Effective mass along ∇x from the ground state's density, in an oblique lattice with plane group p1

In the infinite continuum, H = −∇² + (∇²√ρ)/√ρ has ground state √ρ, where

ρ = 1 + 0.2 C₁ − 0.25 C₂ − 0.25 C₃
C₁ = cos x
C₂ = sin y
C₃ = cos(x + y)

The coordinates are the phases of the reciprocal basis vectors, in which ∇² = ∂x² + 0.5∂x∂y + 1.25∂y². For small k along ∇x the lowest band is φ|k|². Bound φ = m/m*, which is also a mean-field condensate's superfluid fraction at this density.

Bounds are rounded outwards (lower ones down, upper ones up). Percentages come from the printed numbers.

For periodic u, the state √ρ exp(iκ(x + u)) has energy κ²J, where J = ⟨ρ|∇(x + u)|²⟩ is a mean over the cell. The best u is exact to order κ², so φ = min J. Subdividing the cell proves 0.39 ≤ ρ ≤ 1.61, so φ ≥ 0.39. By Cauchy–Schwarz, any conserved current also gives a lower bound. A uniform one gives φ ≥ 1/⟨1/ρ⟩ ≥ 0.90. At fixed x, ρ averages to 1 + 0.2 cos x, so the best u(x) gives the harmonic mean of that, φ ≤ 0.980.

Any u has a residual r = ∇·ρ∇(x + u), and correcting it would lower J by exactly ⟨r (−∇·ρ∇)⁻¹ r⟩. Replacing ρ there by its extremes puts the minimum between J − R/0.39 and J − R/1.61, where R = ⟨r (−∇²)⁻¹ r⟩. These twelve waves are needed, with −∇²f = tf:

wave | t | mean square
f₁ = sin x | 1 | 1/2
f₂ = cos y | 1.25 | 1/2
f₃ = sin(x + y) | 2.75 | 1/2
f₄ = cos x | 1 | 1/2
f₅ = sin y | 1.25 | 1/2
f₆ = cos(x − y) | 1.75 | 1/2
f₇ = cos(x + y) | 2.75 | 1/2
f₈ = sin 2x | 4 | 1/2
f₉ = sin 2y | 5 | 1/2
f₁₀ = sin(2x + y) | 6.25 | 1/2
f₁₁ = cos(x + 2y) | 7 | 1/2
f₁₂ = sin(2x + 2y) | 11 | 1/2

∇x·∇C₁ = −f₁, ∇x·∇C₂ = 0.25 f₂ and ∇x·∇C₃ = −1.25 f₃. So u = 0 has r = −0.2 f₁ − 0.0625 f₂ + 0.3125 f₃ and R = 0.2²×(1/2)/1 + 0.0625²×(1/2)/1.25 + 0.3125²×(1/2)/2.75 ≈ 0.03932, giving 0.899 ≤ φ ≤ 0.976, which gains nothing from below. Next vary u in f₁, f₂ and f₃.

−∇·(C₁∇f₁) = f₈
−∇·(C₂∇f₁) = (3/8) f₆ − (5/8) f₇
−∇·(C₃∇f₁) = (1/8) f₅ + (9/8) f₁₀
−∇·(C₁∇f₂) = (1/2) f₆ + (3/4) f₇
−∇·(C₂∇f₂) = (5/4) f₉
−∇·(C₃∇f₂) = −(1/8) f₄ + (11/8) f₁₁
−∇·(C₁∇f₃) = (3/4) f₅ + 2 f₁₀
−∇·(C₂∇f₃) = (5/8) f₄ − (17/8) f₁₁
−∇·(C₃∇f₃) = (11/4) f₁₂

With coefficients c₁, c₂ and c₃, J = 1 + 0.2 c₁ + 0.0625 c₂ − 0.3125 c₃ + 0.5 c₁² + 0.625 c₂² + 1.375 c₃². Near its minimum, u = −0.2 f₁ − 0.05 f₂ + 0.11 f₃ has J ≈ 0.96070 and
r = 0.01 f₃ + 0.01875 f₄ − 0.02275 f₅ − 0.01375 f₆ + 0.03875 f₇ + 0.04 f₈ − 0.015625 f₉ − 0.10025 f₁₀ − 0.075625 f₁₁ + 0.075625 f₁₂.
Then R ≈ 0.00242 (its largest parts being 33% from f₁₀, 17% from f₁₁ and 11% from f₇), so 0.9544 ≤ φ ≤ 0.9592. The best u has the symmetry of ∇x·∇ρ, and all such waves up to a cutoff give:

symmetrized waves in u | J ≤ | φ ≥ | φ ≤ | width/(1 − φ) | time
8 with t ≤ 2.75 | 0.9600 | 0.9552 | 0.9588 | 8.5% | 0.8 ms
22 with t ≤ 7 | 0.95829 | 0.95716 | 0.95802 | 2.0% | 5 ms
50 with t ≤ 17 | 0.957809 | 0.957698 | 0.957782 | 0.20% | 1 ms
112 with t ≤ 38.25 | 0.9577564 | 0.9577544 | 0.9577560 | 0.0038% | 13 ms
250 with t ≤ 85 | 0.95775543 | 0.95775541 | 0.95775543 | 4.7×10⁻⁵% | 10 ms

So 1.04410788 ≤ m*/m ≤ 1.04410792. Second order in ρ − 1 gives 1 − 0.03932, which is provably too high, by about 6.9% of 1 − φ. Along ∇y, φ lies in [0.9432, 0.9433], so that direction is heavier.

Changing the modulation gives:

ρ | second order | certified φ
1 + 0.1 C₁ − 0.125 C₂ − 0.125 C₃ | 0.9902 | [0.9900, 0.9901]
1 − 0.25 C₂ − 0.25 C₃ | 0.9807 | [0.9796, 0.9797]
1 + 0.2 C₁ − 0.25 C₃ | 0.9622 | [0.9605, 0.9606]
1 + 0.2 C₁ − 0.25 C₂ | 0.9784 | [0.9778, 0.9779]